Relaxation rate of a birth–death process with stimulated and spontaneous emission

A count n = 0, 1, 2, … rises by one at rate b(n) = 0.25n(n − 1) + 3(n + 1) (pairwise autocatalysis + stimulated and spontaneous emission) and falls by one at rate d(n) = 6n + 0.25n(n − 1) + 0.02n(n − 1)(n − 2) (decay + pairwise competition + three-body loss). Bound the generator's gap Δ, with no cut-off on n.

Bounds are rounded outwards (lower ones down, upper ones up), and the constant B in Hardy's inequality is rounded up. Percentages come from the printed bounds.

For any observable f, the differences f(n+1) − f(n) decay under a tridiagonal matrix whose row n is −d(n), a(n) = b(n) + d(n+1), −b(n+1). Constants drop out, so its lowest level is Δ. A positive trial vector with successive ratios v(n) gives Chen's Barta-type bound Δ ≥ inf κ(n), κ = a(n) − d(n)/v(n−1) − b(n+1)v(n).
With v = 1, κ = 0.06n² − 0.06n + 3, and runs 3, 3, 3.12, 3.36, 3.72, 4.2, …. Its least value is at n = 0, so Δ ≥ 3.

From π(n+1)/π(n) = b(n)/d(n+1), the equilibrium π runs 0.508, 0.254, 0.122, 0.059, 0.029, 0.014, 0.0072, 0.0036, …, with median 0. Hardy's inequality gives Δ ≥ 1/(4B), where B is the largest product of a tail's probability and the resistance Σ1/(πb) between it and the median. From the unrounded π, the largest is 0.492 × 0.657 for n ≥ 1. So Δ ≥ 1/(4 × 0.324) ≥ 0.771.

To force κ ≥ x, take p(n) = b(n+1)v(n) from the pivots p(n) = a(n) − x − b(n)d(n)/p(n−1):
n | b | d | a | p at x = 3.29, rounded down | at 3.3, up
0 | 3 | 0 | 9 | 5.71 | 5.7
1 | 6 | 6 | 18.5 | 8.905 | 8.885
2 | 9.5 | 12.5 | 29.12 | 12.49 | 12.46
3 | 13.5 | 19.62 | 40.98 | 16.48 | 16.43
4 | 18 | 27.48 | 54.2 | 20.89 | 20.8
5 | 23 | 36.2 | 68.9 | 25.75 | 25.58
6 | 28.5 | 45.9 | 85.2 | 31.1 | 30.77
7 | 34.5 | 56.7 | 103.22 | 37.03 | 36.35
8 | 41 | 68.72 | 123.08 | 43.7 | 42.27
9 | 48 | 82.08 | 144.9 | 51.45 | 48.4
10 | 55.5 | 96.9 | 168.8 | 60.98 | 54.39
11 | 63.5 | 113.3 | 194.9 | 73.62 | 59.33
12 | 72 | 131.4 | 223.32 | – | 60.56
13 | 81 | 151.32 | 254.18 | – | 48.49
14 | 90.5 | 173.18 | 287.6 | – | −38.91
As p(11) ≥ b(12), continue with v = 1. Then κ(12 + j) − 3.29 ≥ 0.06j² + 1.38j + 7.63 ≥ 0, so Δ ≥ 3.29. The pivot −38.91 shows that a finite block has a level at or below 3.3, so Δ ≤ 3.3.

The same two tests, with x optimized:
pivots kept | tail v | Δ ≥ | Δ ≤ | width over the best upper bound | seconds
3 | 1 | 3.03 | 4.88 | 56% | 0.04
6 | 1 | 3.18 | 3.64 | 14% | 0.03
9 | 1 | 3.272 | 3.363 | 2.8% | 0.04
11 | 1 | 3.2894 | 3.316 | 0.81% | 0.03
14 | 1 | 3.29509 | 3.2983 | 0.097% | 0.04
17 | 1 | 3.29572 | 3.29602 | 0.0091% | 0.04
20 | 1 | 3.29577 | 3.29580 | <0.001% | 0.03

So 3.29577 ≤ Δ ≤ 3.29580, a width of under 0.001% of the upper bound. Hardy reaches 23% of that bound, and v = 1 reaches 91%. The test function n has ⟨b⟩/Var n ≈ 6.356/1.901, about 1.01 times that bound (uncertified).